Stability against breakup of a biexciton with hole masses 5 and 3 and electron masses 1.5 and 1 in a plane

Four point charges move in a continuous plane, with H = Σ pᵢ²/2mᵢ + Σᵢ<ⱼ qᵢqⱼ/rᵢⱼ and ħ = 1. Particles 1 to 4 have charges +1, +1, −1, −1 and masses 5, 3, 1.5, 1. E is the bottom of the spectrum, at zero total momentum. Labels such as 13 name groups of particles. Is there a bound state, and by how much?

All bounds are rounded outwards (lower ones down, upper ones up), with T and the required −V rounded up. Percentages come from the printed numbers and, except the first trial function's, are rounded down.

By the HVZ theorem the continuum starts at the lowest breakup into two fragments. A trial energy proves binding only against lower bounds on those. A fragment with no attraction counts as 0, and a pair with attraction −g/r and ν = 1/mᵢ + 1/mⱼ has −2g²/ν. Triples are bounded below by a verified local energy (Barta) or by their pairs. Upper bounds come from Gaussians or from their own breakups. Rounded outwards:
13: g = 1, ν = 13/15, energy [−2.3077, −2.3076]
14: g = 1, ν = 1.2, energy [−1.6667, −1.6666]
23: g = 1, ν = 1, energy −2
24: g = 1, ν = 4/3, energy −1.5
123: [−2.5145, −2.4927], at least 8.0% below its pair 13
124: [−1.8659, −1.8509], at least 11% below its pair 14
134: [−2.3547, −2.3401], at least 1.4% below its pair 13
234: [−2.0496, −2.0384], at least 1.9% below its pair 23

The breakups are:
fragments | their charges | energy
13 + 24 | 0, 0 | [−3.8077, −3.8076]
14 + 23 | 0, 0 | [−3.6667, −3.6666]
123 + 4 | +1, −1 | [−2.5145, −2.4927]
134 + 2 | −1, +1 | [−2.3547, −2.3401]
234 + 1 | −1, +1 | [−2.0496, −2.0384]
124 + 3 | +1, −1 | [−1.8659, −1.8509]
12 + 34 | +2, −2 | 0
The lowest is 13 + 24.

A first trial function is exp(−Σ aᵢⱼrᵢⱼ²), with a₁₃ = 2.1, a₁₄ = 0.0073, a₂₃ = 0.011, a₂₄ = 0.88 and the rest zero. Its kinetic energy is Σaν ≈ (2.1 × 13/15 + 0.0073 × 1.2 + 0.011 × 1 + 0.88 × 4/3) ≈ 3.01. Each ⟨1/r⟩ is √(2π/Ω), where Ω is the pair's resistance in a network of conductances aᵢⱼ: Ω₁₂ = 55.00, Ω₁₃ = 0.4752, Ω₁₄ = 55.22, Ω₂₃ = 54.90, Ω₂₄ = 1.131, Ω₃₄ = 55.13. The potential energy is 0.3380 − 3.636 − 0.3373 − 0.3383 − 2.357 + 0.3376 ≈ −5.99. The total, about −2.98, is 22% short of −3.8077.

Sums of such Gaussians, with every aᵢⱼ locally optimized as a random search adds terms, under a growing cap on their widths, give in ball arithmetic the upper bounds U. Margins are relative, and rounded down.
Gaussians | U | margin below −3.8077 | seconds
1 | −2.97 | −22.1% | 0.07
3 | −3.59 | −5.72% | 0.2
8 | −3.89 | 2.16% | 0.5
20 | −4.1065 | 7.84% | 1.1
60 | −4.1626 | 9.32% | 3.1
200 | −4.1688 | 9.48% | 11
With one Gaussian, this search didn't improve on the function above.

U first passes −3.8077 with eight Gaussians. The system is bound, by at least 0.361. A separate splitting of H into triples gives E ≥ −5.140, so the binding energy is at most 1.34.

In the last trial state (⟨1/r⟩ is rounded so as to raise the energy, and ⟨r⟩ is uncertified):
pairs | qᵢqⱼ | ⟨1/r⟩ | ⟨r⟩ | ⟨r⟩ of the pair alone
12 | +1 | 1.7046 | 0.849 | –
13 | −1 | 3.6400 | 0.585 | 0.433
14 | −1 | 2.5507 | 0.790 | 0.600
23 | −1 | 2.9283 | 0.712 | 0.500
24 | −1 | 2.5484 | 0.770 | 0.667
34 | +1 | 1.6255 | 0.973 | –
Its potential energy is thus V ≤ −8.3373, and its kinetic energy is found to be T ≤ 2.5704/m₁ + 1.8794/m₂ + 2.5342/m₃ + 1.3389/m₄. For other masses the same state, best dilated, gives E ≤ −V²/(4T). That proves binding if it's below each breakup whose fragments don't have opposite charges, since a 1/r tail binds any that do. For example:
change | T | E ≤ | those breakups ≥ | verdict
m₁ × 0.8 | 4.2975 | −4.043 | −3.682 (13 + 24) | bound
m₁ × 1.25 | 4.0661 | −4.273 | −3.920 (13 + 24) | bound
m₂ × 0.8 | 4.3256 | −4.017 | −3.720 (13 + 24) | bound
m₂ × 1.25 | 4.0437 | −4.297 | −3.887 (13 + 24) | bound
m₃ × 0.8 | 4.5913 | −3.784 | −3.436 (13 + 24) | bound
m₃ × 1.25 | 3.8311 | −4.535 | −4.228 (13 + 24) | bound
m₄ × 0.8 | 4.5037 | −3.858 | −3.571 (13 + 24) | bound
m₄ × 1.25 | 3.9012 | −4.454 | −4.073 (13 + 24) | bound
At the original masses it's enough that −V ≥ 7.9686 > √(4 × 4.1690 × 3.8077). The repulsions add up to at most 3.331 and can only raise thresholds, so they could all be 11% stronger.